The Hartree–Fock weight in triplet HNS, from energy moments

HNS lies in the yz plane, with z pointing from N to S and H on the +y side. It has N–H = 1.02 Å, N–S = 1.57 Å and ∠HNS = 127°. Ĥ is the Coulomb Hamiltonian of 12 electrons (12 more are frozen) in 9 orbitals: 6a′² 7a′² 8a′² 9a′² 2a″² 10a′¹ 3a″¹ of Hartree–Fock (ROHF) in cc-pVDZ, and the 2 virtual combinations closest to the STO-3G space. Its rounded integrals define a finite-basis problem, not the continuum one. Energies are in mEh, with totals counted from E(ROHF) = −452.490 Eh. The spin-averaged Fock levels are 6a′ −1201 (59% on N), 7a′ −864 (48% on S), 8a′ −619 (49% on S), 9a′ −501 (67% on N), 2a″ −468 (75% on S), 10a′ −172 (78% on S), 3a″ −136 (75% on N), 11a′ 434 (47% on S) and 12a′ 618. Percentages are uncertified weights of orbitals on atoms and, below, of vectors in excitations i → a of the ROHF determinant (only the largest are listed).

ψ is the lowest of 1722 ³A″ states (in Cs), with energy E₀. Bound w = |⟨Φ|ψ⟩|², for the ROHF determinant Φ, from its Lanczos coefficients a_k (diagonal) and b_k, which encode its energy moments, and a sharp floor under the second level. Bounds are rounded outwards. Widths are taken from the printed bounds; other table entries, intermediate steps and diagnostics use unrounded values.

As exceptions, (V/D)², the share of the variance and the share of the slack come from the printed numbers.

The second ³A″ level (57% 9a′ → 10a′), rounded down, is β = 64. A verified Cholesky factorization of Ĥ − β plus a rank-one term proves that only ψ lies below it (this step needs the whole matrix, and is not timed below). So w is Φ's whole weight below 64. These are the heaviest excitations in ψ, each with the norm V and mean energy D of its part of ĤΦ, and the first-order weight (V/D)² (all uncertified):
excitation | coupling V | energy D | (V/D)² | weight in ψ
9a′ 2a″ → 10a′ 3a″ | 61 | 353 | 0.030 | 0.024
9a′ → 10a′ | 0 | – | 0 | 0.019
2a″ → 3a″ | 0 | – | 0 | 0.016
8a′ 2a″ → 10a′ 3a″ | 32 | 487 | 0.0043 | 0.0039
9a′ 2a″ → 3a″ 11a′ | 70 | 802 | 0.0076 | 0.0038

Their V² make up 8.5% of the variance, b₁² = 335.97². With a₁ = 0, Cantelli's inequality gives w ≥ 64²/(64² + 335.97²) ≈ 0.035. Next, a₂ = 1840.37, so the Ritz values are 920.185 ∓ √(920.185² + 335.97²) = −59.42 and 1899.79. As E₀ is below the first, averaging (Ĥ − 1899.79)² in Φ gives w ≤ (335.97² + 1899.79²)/1959.21² ≈ 0.970 (Gauss). For the other side, the pivots of the Lanczos matrix minus β start from d₁ = −64, with d₂ = 1840.37 − 64 + 335.97²/64 = 3540.1. Closing the chain with a* = β + b₂²/d₂ = 64 + 702.71²/3540.1 = 203.5 makes β an eigenvalue, with the levels −167.2, 64 and 2147 (Gauss–Radau) and the lowest eigenvector (1, −0.4975, 0.9433). No spectrum with these moments has less weight below β (Chebyshev–Markov–Stieltjes), so w ≥ 1/(1 + 0.4975² + 0.9433²) ≈ 0.467.

Repeating this for 10 steps (25 ms to find a_k and b_k), the lowest levels also enclose E₀ (Lehmann, Ritz). The last column uses the uncertified w = 0.8956:
k | a_k | b_k | d_k | a* | E₀ ≥ | E₀ ≤ | w ≥ | w ≤ | width/(1 − w)
1 | 0 | 336 | −64 | −1700 | −1763.7 | 0 | 0.035 | 1 | 9.2
2 | 1840 | 703 | 3540 | 203 | −167.2 | −59.4 | 0.467 | 0.970 | 4.8
3 | 2304 | 1253 | 2101 | 812 | −94.6 | −66.4 | 0.748 | 0.960 | 2.0
4 | 2605 | 1377 | 1794 | 1122 | −80.2 | −69.1 | 0.850 | 0.953 | 0.99
5 | 2401 | 1476 | 1279 | 1769 | −77.1 | −70.8 | 0.877 | 0.945 | 0.65
6 | 2777 | 1319 | 1008 | 1791 | −76.1 | −72.6 | 0.886 | 0.932 | 0.44
7 | 2834 | 1446 | 1043 | 2068 | −75.8 | −73.9 | 0.890 | 0.918 | 0.27
8 | 3465 | 1740 | 1397 | 2230 | −75.61 | −74.67 | 0.892 | 0.909 | 0.16
9 | 3925 | 1743 | 1695 | 1856 | −75.51 | −75.01 | 0.8938 | 0.9030 | 0.088
10 | 3063 | 1354 | 1207 | 1582 | −75.45 | −75.21 | 0.8946 | 0.8996 | 0.048

At k = 3, 70% of the slack is in the lower bound, whose spectrum puts 0.22 at 64. The true second level has 0.056, and the heaviest excited levels have 0.056 at 65 (57% 9a′ → 10a′), 0.0032 at 158 (49% 2a″ → 3a″) and 0.0014 at 310 (47% 10a′ → 11a′), uncertified. Lowering β to −6 or −48 would leave w ≥ 0.422 or 0.053. Knowing E₀ = −75.40 would give Eckart's w ≥ 64/139.40 ≈ 0.459, and Gordon's w ≤ 1/(1 + (75.40/335.97)²) ≈ 0.953, and then [0.844, 0.937] at k = 2, [0.881, 0.922] at k = 3 and [0.890, 0.909] at k = 4.

Varying N–S, with new orbitals each time:
N–S | b₁ | a₂ | b₂ | β | w ≥ (Cantelli) | w at k = 2 | w later | heaviest excitation
1.40 Å | 340 | 2049 | 753 | 133 | 0.132 | [0.674, 0.975] | [0.9531, 0.9576] at k = 7 | 1.1% 9a′ 2a″ → 10a′ 3a″
1.57 Å | 336 | 1840 | 703 | 64 | 0.035 | [0.467, 0.970] | [0.8946, 0.8996] at k = 10 | 2.4% 9a′ 2a″ → 10a′ 3a″
1.80 Å | 309 | 1643 | 658 | 15 | 0.002 | [0.236, 0.969] | [0.8225, 0.8259] at k = 14 | 3.8% 9a′ 2a″ → 10a′ 3a″
2.10 Å | 295 | 1455 | 686 | −18 | none | [0.060, 0.964] | [0.8383, 0.8431] at k = 17 | 2.7% 9a′² → 11a′²
2.50 Å | 294 | 1296 | 757 | −61 | none | [0, 0.956] | [0.7352, 0.7388] at k = 20 | 11% 9a′² → 11a′²

So w falls at each step up to 1.80 Å.